A particle in a polyomino of 16 squares with three partitions

· A B C D
E F G H ·
I J K L ·
M N O P ·

A to P are unit squares. Walls of zero thickness stand between B and G, between E and F and between M and N. Bound the lowest eigenvalue λ of the continuum −∇² in the lettered region, with ψ = 0 on its walls. Is the five-point finite-difference eigenvalue a bound here?

Bounds are rounded outwards (lower ones down, upper ones up). Gaps and percentages come from the printed bounds.

Enlarging the region lowers λ, so the enclosing 5×4 box gives λ ≥ π²(1/25 + 1/16) ≥ 1.011. Rounding it into a disc of the same area 16 also lowers it (Faber–Krahn), so λ ≥ 2.4048²π/16 ≥ 1.135. Along a wall-to-wall chord of length ℓ, the kinetic energy is at least π²/ℓ² per unit probability. Summed over the axis-parallel chords through a point, 1/ℓ² is 1/16 + 1/16 = 1/8 in A, C, J and L; 1/16 + 1/9 = 25/144 in F, H, I, K, N and P; 1/9 + 1/9 = 2/9 in G and O; 1/16 + 1 = 17/16 in B and D; 1/9 + 1 = 10/9 in E and M. So λ ≥ π²/8 ≥ 1.233.

The inscribed 3×3 rectangle FGHJKLNOP gives λ ≤ 2π²/9 ≤ 2.194. A better trial state mixes the normalized ground states of four rectangles, each extended by zero: u₁ on FGHJKLNOP (3×3, level 2.194), u₂ on AFJN (1×4, level 10.49), u₃ on CHLP (1×4, level 10.49) and u₄ on IJKL (4×1, level 10.49). Where they overlap, (∫uᵢuⱼ, ∫∇uᵢ·∇uⱼ) is (0.319, 0.547) for u₁u₂ and u₁u₃; (0.638, 1.10) for u₁u₄; (0.335, 0.415) for u₂u₄; (0.139, 0.172) for u₃u₄. These are rounded to the safe side, and ψ = 50u₁ + u₂ + u₃ + 2u₄ has ∫ψ² ≥ 2699.296 and ∫|∇ψ|² ≤ 5879.688, so λ ≤ 2.179.

Hersch's method gives each shared edge its own number p, and adds p∫ψ² over that edge to the energy on one side and −p∫ψ² on the other, which changes nothing in total. Each square then separates into intervals with these Robin coefficients at their ends (∞ at walls), and λ is at least the lowest square's level. The table gives each interval's two coefficients and its ground state, with rounded constants and coordinates measured within the square, and adds up the exact levels, each rounded down.

square | x ends: ground state | y ends: ground state | level ≥
A | (∞, 2.52): sin(2.38x) | (−2.02, ∞): sinh(1.94(1−y)) | 5.683 − 3.756 = 1.927
B | (−2.52, −2.48): cosh(2.82(1−x) − 1.4) | (∞, ∞): sin(πy) | −7.943 + 9.869 = 1.926
C | (2.48, 2.83): cos(1.90x − 0.92) | (−1.5, ∞): sinh(1.29(1−y)) | 3.601 − 1.659 = 1.942
D | (−2.83, ∞): sinh(2.81(1−x)) | (∞, ∞): sin(πy) | −7.894 + 9.869 = 1.975
E | (∞, ∞): sin(πx) | (−2.83, ∞): sinh(2.81(1−y)) | 9.869 − 7.894 = 1.975
F | (∞, −0.09): sin(1.51x) | (−0.83, 2.02): sinh(0.592(1−y) + 0.30) | 2.284 − 0.351 = 1.933
G | (0.09, 0.34): cos(0.634x − 0.14) | (−0.43, ∞): sin(1.24(1−y)) | 0.401 + 1.527 = 1.928
H | (−0.34, ∞): sin(1.32(1−x)) | (−0.49, 1.5): sin(0.453(1−y) + 0.29) | 1.738 + 0.205 = 1.943
I | (∞, −1.54): sinh(1.34x) | (2.83, 2.83): cos(1.94y − 0.97) | −1.806 + 3.762 = 1.956
J | (1.54, −0.4): sin(0.614x + 0.38) | (0.96, 0.83): cos(1.24y − 0.66) | 0.377 + 1.549 = 1.926
K | (0.4, 0.68): cos(0.988x − 0.38) | (0.62, 0.43): cos(0.979y − 0.56) | 0.975 + 0.957 = 1.932
L | (−0.68, ∞): sin(0.949(1−x)) | (0.64, 0.49): cos(1.01y − 0.56) | 0.900 + 1.027 = 1.927
M | (∞, ∞): sin(πx) | (∞, −2.83): sinh(2.81y) | 9.869 − 7.894 = 1.975
N | (∞, −0.3): sin(1.35x) | (∞, −0.96): sin(0.345y) | 1.829 + 0.119 = 1.948
O | (0.3, 0.67): cos(0.933x − 0.31) | (∞, −0.62): sin(1.03y) | 0.871 + 1.057 = 1.928
P | (−0.67, ∞): sin(0.963(1−x)) | (∞, −0.64): sin(1.00y) | 0.927 + 1.005 = 1.932

Hence λ ≥ 1.926, set by B and J. Subdividing tightens this. Each row below uses the optimal p on its grid for the lower bound, and Rayleigh–Ritz with piecewise biquadratic functions for the upper one. Graded parts grow as 1:3:5:… from both ends.

parts per side | numbers p | functions | lower | upper | gap/upper | time
1 | 20 | 40 | 1.932 | 2.078 | 7.0% | 6 ms
2 equal | 104 | 208 | 1.969 | 2.059 | 4.4% | 20 ms
4 equal | 464 | 928 | 2.000 | 2.049 | 2.4% | 40 ms
8 equal | 1952 | 3904 | 2.018 | 2.045 | 1.3% | 0.1 s
8 graded | 1952 | 3904 | 2.029 | 2.041 | 0.59% | 0.1 s
16 graded | 8000 | 16000 | 2.0361 | 2.0395 | 0.17% | 0.8 s

The certificate's 1.926 closes 86% of the gap between the chords' 1.233 and the upper bound 2.0395.

On a box, the five-point Laplacian always underestimates λ. On this region it gives, in floating point:

spacing | inner points | eigenvalue | verdict
1/2 | 40 | 2.0832 | too high
1/3 | 108 | 2.0834 | too high
1/4 | 208 | 2.0777 | too high
1/6 | 504 | 2.0683 | too high
1/8 | 928 | 2.0623 | too high
1/12 | 2160 | 2.0554 | too high
1/16 | 3904 | 2.0516 | too high
1/24 | 8928 | 2.0476 | too high

So it is not a lower bound here.